A lower bound worked in full for the hydrazine radical cation (H₂NNH₂⁺) with N1–N2 at 2.2 Å, (5e, 4o)

The model geometry is planar D2h, with these bond lengths in Å: N1–N2 1.30; N1–H1, N1–H2, N2–H3, N2–H4 1.02. Angle: H1–N1–N2 120°. From there N1–N2 is set to 2.2 Å, the pieces moving rigidly. H is the Coulomb Hamiltonian of 5 electrons in the 4 natural orbitals of a ²B₁u CASSCF/cc-pVDZ solution, with 6 inner orbitals (2 ag, 1 b₃g, 2 b₁u, 1 b₂u) kept full.

Orbitals (D2h labels; main atomic weights):
1 (ag): σ(N1–N2); N 2p 79%, N 2s 20%
2 (b₃u): π(N1–N2); N 2p 100%
3 (b₁u): σ*(N1–N2); N 2p 76%, N 2s 19%
4 (b₂g): π*(N1–N2); N 2p 100%

With E_pq = Σ_σ a†_pσ a_qσ, and leaving out the constant energy of the nuclei and inner orbitals, H = Σ h_pq E_pq + ½ Σ (pq|rs)(E_pq E_rs − δ_qr E_ps). The integrals below, rounded to whole millihartrees (mEh), define this finite model, whose lower bounds say nothing about the continuum. Those not related to them by permutation symmetry are zero.
h₁₁ = −2622, h₂₂ = −2311, h₃₃ = −2417, h₄₄ = −2295
(11|11) = 532, (22|22) = 452, (33|33) = 524, (44|44) = 475, (11|22) = 436, (11|33) = 518, (11|44) = 439, (22|33) = 446, (22|44) = 462, (33|44) = 453
(12|12) = 30, (13|13) = 206, (14|14) = 22, (23|23) = 26, (24|24) = 237, (34|34) = 29
(12|34) = 28, (13|24) = 181, (14|23) = 24

Enclose its lowest doublet energy E by a trial state and a certificate short enough to check.

Energy bounds are rounded outwards (lower ones down, upper ones up), and floors on eigenvalues and the certificate's constant are rounded down. Gaps come from the printed energies.

The determinant Φ with occupations |2210⟩ has E₀ = 2h₁₁ + 2h₂₂ + h₃₃ + (11|11) + (22|22) + 4(11|22) + 2(11|33) + 2(22|33) − 2(12|12) − (13|13) − (23|23) = −7919. These orthogonal functions have its spin:
E₄₂²Φ/2, with coupling to Φ (24|24) = 237, lies −2h₂₂ + 2h₄₄ − (22|22) + (44|44) − 4(11|22) + 4(11|44) − 2(22|33) + 2(33|44) + 2(12|12) − 2(14|14) + (23|23) − (34|34) = 94 above it
On Φ and these, H − E₀ has the lower triangle [0; 237, 94]. The coefficients 1, −0.82 give E ≤ −7919 − 325.4744/1.6724 ≤ −8113.61. Full CI, which is numerically exact, gives E ≤ −8122.866, so the correlation energy E₀ − E is 203.866 mEh.

On 5 electrons, H is a sum over pairs of K = (h + h′)/4 + v, where h and h′ act on the pair's two electrons and v is their repulsion. A doublet has on average 4 singlet and 6 triplet pairs. Each costs at least K's lowest eigenvalue for its spin (the D condition). The normalized pair 11 has 2×(−2622)/4 + 532 = −779.0, and 12 has (−2622 − 2311)/4 + 436 ± 30. Here are K's blocks, as rounded lower triangles, each with a floor on its eigenvalues that was proved by exact elimination.
Singlet 11, 22, 33, 44: [−779.0; 30.0, −703.5; 206.0, 26.0, −684.5; 22.0, 237.0, 29.0, −672.5] ≥ −945.0
Singlet 12, 34: [−767.3; 205.0, −696.0] ≥ −939.8
Singlet 13, 24: [−535.8; 52.0, −452.5] ≥ −560.8
Singlet 14, 23: [−768.3; 209.0, −710.0] ≥ −950.2
Triplet 12, 34: [−827.3; 157.0, −754.0] ≥ −951.9
Triplet 13, 24: [−947.8; 4.0, −926.5] ≥ −948.6
Triplet 14, 23: [−812.3; −153.0, −762.0] ≥ −942.3
So E ≥ −4×950.2 − 6×951.9 = −9512.2, a gap of 681% of the correlation energy.

Holes give the Q condition. The full shell has the Fock elements F₁₁ = −2622 + 532 + 2×436 − 30 + 2×518 − 206 + 2×439 − 22 = 438, F₂₂ = −2311 + 452 + 2×436 − 30 + 2×446 − 26 + 2×462 − 237 = 536, F₃₃ = −2417 + 524 + 2×518 − 206 + 2×446 − 26 + 2×453 − 29 = 680 and F₄₄ = −2295 + 475 + 2×439 − 22 + 2×462 − 237 + 2×453 − 29 = 600, and the energy tr(h + F) = −7391. Its 3 holes have −F for h and the same repulsion, and form 1.5 singlet and 1.5 triplet pairs.
Singlet 11, 22, 33, 44: [94.0; 30.0, −84.0; 206.0, 26.0, −156.0; 22.0, 237.0, 29.0, −125.0] ≥ −342.8
Singlet 12, 34: [−21.0; 205.0, −158.0] ≥ −305.7
Singlet 13, 24: [165.0; 52.0, 131.0] ≥ 93.2
Singlet 14, 23: [−58.0; 209.0, −136.0] ≥ −309.7
Triplet 12, 34: [−81.0; 157.0, −216.0] ≥ −319.4
Triplet 13, 24: [−247.0; 4.0, −343.0] ≥ −343.2
Triplet 14, 23: [−102.0; −153.0, −188.0] ≥ −304.0
So E ≥ −7391 − 1.5×342.8 − 1.5×343.2 = −8420.0, a gap of 146%.

Subtracting squares first does better. Let γ_pq = ⟨E_pq⟩ and Γ_pq,rs = Σ_στ ⟨a†_pσ a†_qτ a_sτ a_rσ⟩ = Γ_qp,sr = Γ_rs,pq in a real state, so that ⟨H⟩ = Σ h_pq γ_pq + ½ Σ (pr|qs) Γ_pq,rs. ‖B‖² is ⟨B†B⟩ summed over any spin components, P†_pq = a†_p↑a†_q↓ + a†_q↑a†_p↓ (one term if p = q), T†_pq creates a normalized triplet pair, and σ_pq = a†_p σ a_q with Pauli's matrices.
s₁ = ‖E₁₃ + 0.78E₂₄ + 0.72E₄₂ + 0.28E₃₁‖² = 0.0784γ₁₁ + 0.5184γ₂₂ + γ₃₃ + 0.6084γ₄₄ + 1.0784Γ₁₃,₃₁ + 1.1268Γ₂₄,₄₂ + 0.56Γ₁₁,₃₃ + 1.8768Γ₁₂,₃₄ + 1.9632Γ₁₄,₃₂ + 1.1232Γ₂₂,₄₄
s₂ = ‖T†₁₃ − 0.01T†₂₄‖² = 3.0003 − 1.5γ₁₁ − 0.00015γ₂₂ − 1.5γ₃₃ − 0.00015γ₄₄ + 0.5Γ₁₃,₁₃ − 0.5Γ₁₃,₃₁ + 0.00005Γ₂₄,₂₄ − 0.00005Γ₂₄,₄₂ − 0.01Γ₁₃,₂₄ + 0.01Γ₁₃,₄₂
s₃ = ‖P†₁₁ + 0.59P†₃₃ + 0.27P†₂₂ + 0.18P†₄₄‖² = 1.4534 − γ₁₁ − 0.0729γ₂₂ − 0.3481γ₃₃ − 0.0324γ₄₄ + 0.5Γ₁₁,₁₁ + 0.03645Γ₂₂,₂₂ + 0.17405Γ₃₃,₃₃ + 0.0162Γ₄₄,₄₄ + 0.27Γ₁₁,₂₂ + 0.59Γ₁₁,₃₃ + 0.18Γ₁₁,₄₄ + 0.1593Γ₂₂,₃₃ + 0.0486Γ₂₂,₄₄ + 0.1062Γ₃₃,₄₄
s₄ = ‖P†₁₃ + 0.79P†₂₄‖² = 3.2482 − γ₁₁ − 0.6241γ₂₂ − γ₃₃ − 0.6241γ₄₄ + Γ₁₃,₁₃ + Γ₁₃,₃₁ + 0.6241Γ₂₄,₂₄ + 0.6241Γ₂₄,₄₂ + 1.58Γ₁₃,₂₄ + 1.58Γ₁₃,₄₂
s₅ = ‖P†₁₂ + 0.54P†₃₄‖² = 2.5832 − γ₁₁ − γ₂₂ − 0.2916γ₃₃ − 0.2916γ₄₄ + Γ₁₂,₁₂ + Γ₁₂,₂₁ + 0.2916Γ₃₄,₃₄ + 0.2916Γ₃₄,₄₃ + 1.08Γ₁₂,₃₄ + 1.08Γ₁₂,₄₃
s₆ = ‖σ₁₁ + 0.67σ₂₂‖² = 3γ₁₁ + 1.3467γ₂₂ − 3Γ₁₁,₁₁ − 1.34Γ₁₂,₁₂ − 2.68Γ₁₂,₂₁ − 1.3467Γ₂₂,₂₂
s₇ = ‖P†₂₂ + 0.61P†₄₄ − 0.32P†₁₁ − 0.09P†₃₃‖² = 1.4826 − 0.1024γ₁₁ − γ₂₂ − 0.0081γ₃₃ − 0.3721γ₄₄ + 0.0512Γ₁₁,₁₁ + 0.5Γ₂₂,₂₂ + 0.00405Γ₃₃,₃₃ + 0.18605Γ₄₄,₄₄ − 0.32Γ₁₁,₂₂ + 0.0288Γ₁₁,₃₃ − 0.1952Γ₁₁,₄₄ − 0.09Γ₂₂,₃₃ + 0.61Γ₂₂,₄₄ − 0.0549Γ₃₃,₄₄
s₈ = ‖E₁₂ + 0.71E₃₄ + 0.3E₄₃‖² = γ₂₂ + 0.09γ₃₃ + 0.5041γ₄₄ + Γ₁₂,₂₁ + 0.5941Γ₃₄,₄₃ + 0.6Γ₁₃,₂₄ + 1.42Γ₁₄,₂₃ + 0.426Γ₃₃,₄₄
s₉ = ‖P†₂₃ + 0.89P†₁₄‖² = 3.5842 − 0.7921γ₁₁ − γ₂₂ − γ₃₃ − 0.7921γ₄₄ + 0.7921Γ₁₄,₁₄ + 0.7921Γ₁₄,₄₁ + Γ₂₃,₂₃ + Γ₂₃,₃₂ + 1.78Γ₁₄,₂₃ + 1.78Γ₁₄,₃₂
s₁₀ = ‖P†₂₄ − 0.79P†₁₃‖² = 3.2482 − 0.6241γ₁₁ − γ₂₂ − 0.6241γ₃₃ − γ₄₄ + 0.6241Γ₁₃,₁₃ + 0.6241Γ₁₃,₃₁ + Γ₂₄,₂₄ + Γ₂₄,₄₂ − 1.58Γ₁₃,₂₄ − 1.58Γ₁₃,₄₂

In ⟨H⟩ − 167s₁ − 68.4s₂ − 186s₃ − 44.3s₄ − 44s₅ − 13.9s₆ − 62s₇ − 16s₈ − 19s₉ − 14.5s₁₀, these coefficients change:
constant: −3.0003×68.4 − 1.4534×186 − 3.2482×44.3 − 2.5832×44 − 1.4826×62 − 3.5842×19 − 3.2482×14.5 ≥ −940.23
γ₁₁: −2622 − 0.0784×167 + 1.5×68.4 + 186 + 44.3 + 44 − 3×13.9 + 0.1024×62 + 0.7921×19 + 0.6241×14.5 ≈ −2269.44
γ₂₂: −2311 − 0.5184×167 + 0.00015×68.4 + 0.0729×186 + 0.6241×44.3 + 44 − 1.3467×13.9 + 62 − 16 + 19 + 14.5 ≈ −2251.57
γ₃₃: −2417 − 167 + 1.5×68.4 + 0.3481×186 + 44.3 + 0.2916×44 + 0.0081×62 − 0.09×16 + 19 + 0.6241×14.5 ≈ −2332.41
γ₄₄: −2295 − 0.6084×167 + 0.00015×68.4 + 0.0324×186 + 0.6241×44.3 + 0.2916×44 + 0.3721×62 − 0.5041×16 + 0.7921×19 + 14.5 ≈ −2305.53
Γ₁₁,₁₁: 266 − 0.5×186 + 3×13.9 − 0.0512×62 ≈ 211.53
Γ₁₂,₁₂: 436 − 44 + 1.34×13.9 ≈ 410.63
Γ₁₂,₂₁: 30 − 44 + 2.68×13.9 − 16 ≈ 7.25
Γ₁₃,₁₃: 518 − 0.5×68.4 − 44.3 − 0.6241×14.5 ≈ 430.45
Γ₁₃,₃₁: 206 − 1.0784×167 + 0.5×68.4 − 44.3 − 0.6241×14.5 ≈ 6.76
Γ₁₄,₁₄: 439 − 0.7921×19 ≈ 423.95
Γ₁₄,₄₁: 22 − 0.7921×19 ≈ 6.95
Γ₂₂,₂₂: 226 − 0.03645×186 + 1.3467×13.9 − 0.5×62 ≈ 206.94
Γ₂₃,₂₃: 446 − 19 = 427
Γ₂₃,₃₂: 26 − 19 = 7
Γ₂₄,₂₄: 462 − 0.00005×68.4 − 0.6241×44.3 − 14.5 ≈ 419.85
Γ₂₄,₄₂: 237 − 1.1268×167 + 0.00005×68.4 − 0.6241×44.3 − 14.5 ≈ 6.68
Γ₃₃,₃₃: 262 − 0.17405×186 − 0.00405×62 ≈ 229.38
Γ₃₄,₃₄: 453 − 0.2916×44 ≈ 440.17
Γ₃₄,₄₃: 29 − 0.2916×44 − 0.5941×16 ≈ 6.66
Γ₄₄,₄₄: 237.5 − 0.0162×186 − 0.18605×62 ≈ 222.95
Γ₁₁,₂₂: 30 − 0.27×186 + 0.32×62 = −0.38
Γ₁₁,₃₃: 206 − 0.56×167 − 0.59×186 − 0.0288×62 ≈ 0.95
Γ₁₁,₄₄: 22 − 0.18×186 + 0.1952×62 ≈ 0.62
Γ₁₂,₃₄: 362 − 1.8768×167 − 1.08×44 ≈ 1.05
Γ₁₂,₄₃: 48 − 1.08×44 = 0.48
Γ₁₃,₂₄: 56 + 0.01×68.4 − 1.58×44.3 − 0.6×16 + 1.58×14.5 = 0
Γ₁₃,₄₂: 48 − 0.01×68.4 − 1.58×44.3 + 1.58×14.5 ≈ 0.23
Γ₁₄,₂₃: 56 − 1.42×16 − 1.78×19 = −0.54
Γ₁₄,₃₂: 362 − 1.9632×167 − 1.78×19 ≈ 0.33
Γ₂₂,₃₃: 26 − 0.1593×186 + 0.09×62 ≈ 1.95
Γ₂₂,₄₄: 237 − 1.1232×167 − 0.0486×186 − 0.61×62 ≈ 2.57
Γ₃₃,₄₄: 29 − 0.1062×186 + 0.0549×62 − 0.426×16 ≈ 5.83
Sharing each, unrounded, among its equal moments gives new integrals, and a new K.
Singlet 11, 22, 33, 44: [−711.67; −0.38, −711.91; 0.95, 1.95, −707.45; 0.62, 2.57, 5.83, −706.86] ≥ −713.30
Singlet 12, 34: [−712.38; 0.77, −712.65] ≥ −713.30
Singlet 13, 24: [−713.26; 0.12, −712.75] ≥ −713.29
Singlet 14, 23: [−712.84; −0.11, −712.00] ≥ −712.86
Triplet 12, 34: [−726.88; 0.29, −725.98] ≥ −726.97
Triplet 13, 24: [−726.77; −0.12, −726.11] ≥ −726.80
Triplet 14, 23: [−726.74; −0.43, −726.00] ≥ −726.95
So E ≥ −940.23 − 4×713.30 − 6×726.97 = −8155.25, a gap of 16%, and with the short trial state −8155.25 ≤ E ≤ −8113.61.

What each square buys, with the weights optimized afresh each time:
square | E ≥ with those up to it | E ≥ with all but it
s₁ | −8673 | −8991
s₂ | −8491 | −8282.1
s₃ | −8394 | −8364
s₄ | −8328 | −8203.5
s₅ | −8295.1 | −8220.0
s₆ | −8251.8 | −8249.9
s₇ | −8227.6 | −8209.7
s₈ | −8186.6 | −8194.3
s₉ | −8167.0 | −8172.2
s₁₀ | −8152.8 | −8167.0

A semidefinite program over all squares of aa, a†a† and a†a (DQG) certifies −8148.2 (a gap of 12%, in 0.06 s). Adding T1 and T2′, the sums of two squares of cubic operators whose three-electron terms cancel, gives −8134.91 (a gap of 5.9%, in 0.1 s).